A two-dimensional exciton moving across a magnetic field

An electron and a hole with mass ratio m_h/m_e = 3 have pseudomomentum K = 1 across a field B = 1, which puts their guiding centres K/B = 1 apart. In units with reduced mass and Coulomb coupling 1, their relative motion has H = ½(p + A)² + 0.09375(x − 1)² + 0.09375y² − 1/r, with A = (−0.25y, 0.25x). Enclose E, the lowest level, in the 2D continuum.

Bounds, including intermediate ones, are rounded outwards (lower ones down, upper ones up), and each ε up to which W ≥ 0 is proved is rounded down. Gaps and percentages come from the printed numbers.

Expanded, H = H₀ − 1/r with H₀ = ½p² + 0.125r² − 0.1875x + 0.25L_z + 0.09375. Its normal modes have Ω⁴ − 0.625Ω² + 9/256 = 0, or Ω = 0.25 and 0.75. So its spectrum starts at E₀ = 0.5.

By the diamagnetic inequality, 0.49(p + A)² − 1/r ≥ −2/0.98. The rest of H is at least 0.061, so E ≥ −1.980. Giving 0.34p² to the attraction puts its level n = 1/2 at −2/0.68. Then H₀ − 0.34p² has Ω⁴ − 0.285Ω² + 0.00030625 = 0, or Ω = 0.03284 and 0.5328; and a classical minimum of −51/224, so it's at least 0.055. Together, E ≥ −2.887. From above, the trial function e^(−λr) with n, m = 1/2, 0 has ⟨H⟩ = 0.5λ² − 2λ + 0.09375 + 0.1875/λ², and λ = 2 gives E ≤ −1.859.

To prove E ≥ ε, show that H − ε has no negative eigenvalue. For a share t of the kinetic energy, write H − ε = [t(p² + λ²)/2 − 1/r] + W. The bracket is diagonal in the Sturmians, which are Coulomb functions with the common exponent λ and ⟨1/r⟩ = 1. Its entries are tλn − 1, with n = radial nodes + |m| + ½, so only the first few are negative. If W ≥ 0, then W ≥ WP(PWP)⁻¹PW for any projector P (Aronszajn), and with P on a few Sturmians that leaves a finite matrix. For one function φ, with w = ⟨s, Wφ⟩ on each Sturmian s, the determinant changes sign, so that one negative eigenvalue is lifted, if ⟨φ, Wφ⟩ + Σw²/(tλn − 1) < 0. Sturmians left out of a table have w = 0.

Take t = 0.72, λ = 2 and ε = −1.871. Then H₀ − 0.36p² has Ω⁴ − 0.265Ω² + 5.625e-5 = 0, or Ω = 0.014575 and 0.51458; and a classical minimum of −0.5625, so it's at least −0.29793. That is at least ε + tλ²/2 = −0.431, so W ≥ 0. For the single Sturmian φ with n, m = 1/2, 0, which L_z annihilates,
  Wφ = [0.28/r − 0.03525 + 0.125r² − 0.1875x]φ.
The table has each operator's element between s and φ at λ = 1. By scaling, w is their sum with the weights −0.03525/2 = −0.017625, 0.125/2³ = 0.015625 and −0.1875/2² = −0.046875, plus 0.28 for s = φ.
s (n, m) | overlap | r² | x | w | tλn − 1 | w²/(tλn − 1)
1/2, 0 | 1/2 | 3/4 | 0 | 0.28291 | −0.28 | −0.28585
3/2, 0 | −1/2 | −9/4 | 0 | −0.026344 | 1.16 | 5.98e-4
3/2, 1 | 0 | 0 | 3√2/8 | −0.024859 | 1.16 | 5.33e-4
3/2, −1 | 0 | 0 | 3√2/8 | −0.024859 | 1.16 | 5.33e-4
5/2, 0 | 0 | 9/4 | 0 | 0.035156 | 2.6 | 4.75e-4
5/2, 1 | 0 | 0 | −√6/8 | 0.014352 | 2.6 | 7.92e-5
5/2, −1 | 0 | 0 | −√6/8 | 0.014352 | 2.6 | 7.92e-5
7/2, 0 | 0 | −3/4 | 0 | −0.011719 | 4.04 | 3.40e-5
The last column and ⟨φ, Wφ⟩ = 0.28291 add up to −6.1e-4 < 0. That lifts the bracket's only negative entry, so E ≥ −1.871.

Now P takes all Sturmians with n ≤ N. The upper bound is Rayleigh–Ritz's in the same shells, with its own λ, and both are checked in interval arithmetic.
N | functions | λ | t | lower | upper | gap/binding | seconds, given λ
1/2 | 1 | 2.1 | 0.71 | −1.8669 | −1.8593 | 0.0032 | 0.01
3/2 | 4 | 1.8 | 0.73 | −1.86402 | −1.86365 | 1.6e-4 | 0.01
5/2 | 9 | 2 | 0.72 | −1.863850 | −1.863769 | 3.4e-5 | 0.01
9/2 | 25 | 2.5 | 0.64 | −1.86381505 | −1.86381420 | 3.6e-7 | 0.01
The binding energy obeys 2.36381420 ≤ E₀ − E ≤ 2.36381505, and relative gaps use its lower end. The earlier lower bounds fall short of the best upper one by 4.9% (diamagnetic inequality), 43% (shared kinetic energy) and 0.30% (one-function projection).

Perturbation theory from −2 adds 9/64 at first order, and −0.002426 (|m| = 0) and −0.002884 (|m| = 1) at second order. Its total, −1.864685, is below the best lower bound by 0.037% of the binding energy.

At N = 5/2 and λ = 2, a small t leaves more Sturmians with tλn < 1, and a large t makes W ≥ 0 fail sooner:
t | 1/(tλ) | W ≥ 0 is proved up to ε = | lower
0.07 | 7.14 | 0.339 | none found
0.2 | 2.50 | 0.038 | −1.86454
0.4 | 1.25 | −0.440 | −1.86395
0.72 | 0.694 | −1.738 | −1.863850
0.73 | 0.685 | −2.056 | −2.056

The best Ritz function's moments (uncertified), with the first trial's in brackets, are ⟨1/r⟩ ≈ 4.07 (4.00), ⟨x²⟩ ≈ 0.175 (0.188), ⟨y²⟩ ≈ 0.173 (0.188), ⟨x⟩ ≈ 0.0258 (0) and ⟨L_z⟩ ≈ −2.19e-4 (0). The weights of abs(m) = 0, 1 and 2 are 0.99897, 0.00102 and 1.8e-6.

Varying m_h/m_e, which leaves E₀ the same:
m_h/m_e | binding at least | at most
1.25 | 2.3358 | 2.3359
2 | 2.3474 | 2.3475
3 | 2.3638 | 2.3639
5 | 2.3870 | 2.3871

The lowest level of H + gx is concave in g, and its slope is the mean ⟨x⟩. So the chords between lower bounds at ±g and E ≤ −1.86381420 enclose that mean.
g | lower at g | lower at −g | mean ≥ | ≤
0.06 | −1.86251918 | −1.86561588 | 0.0215 | 0.0301
0.006 | −1.86366290 | −1.86397224 | 0.0252 | 0.0264
0.0006 | −1.86379961 | −1.86383054 | 0.0243 | 0.0273
The exciton's velocity is dE/dK = 0.1875·(1 − ⟨x⟩), so 0.18255 ≤ dE/dK ≤ 0.18278, against 0.1875 without the field.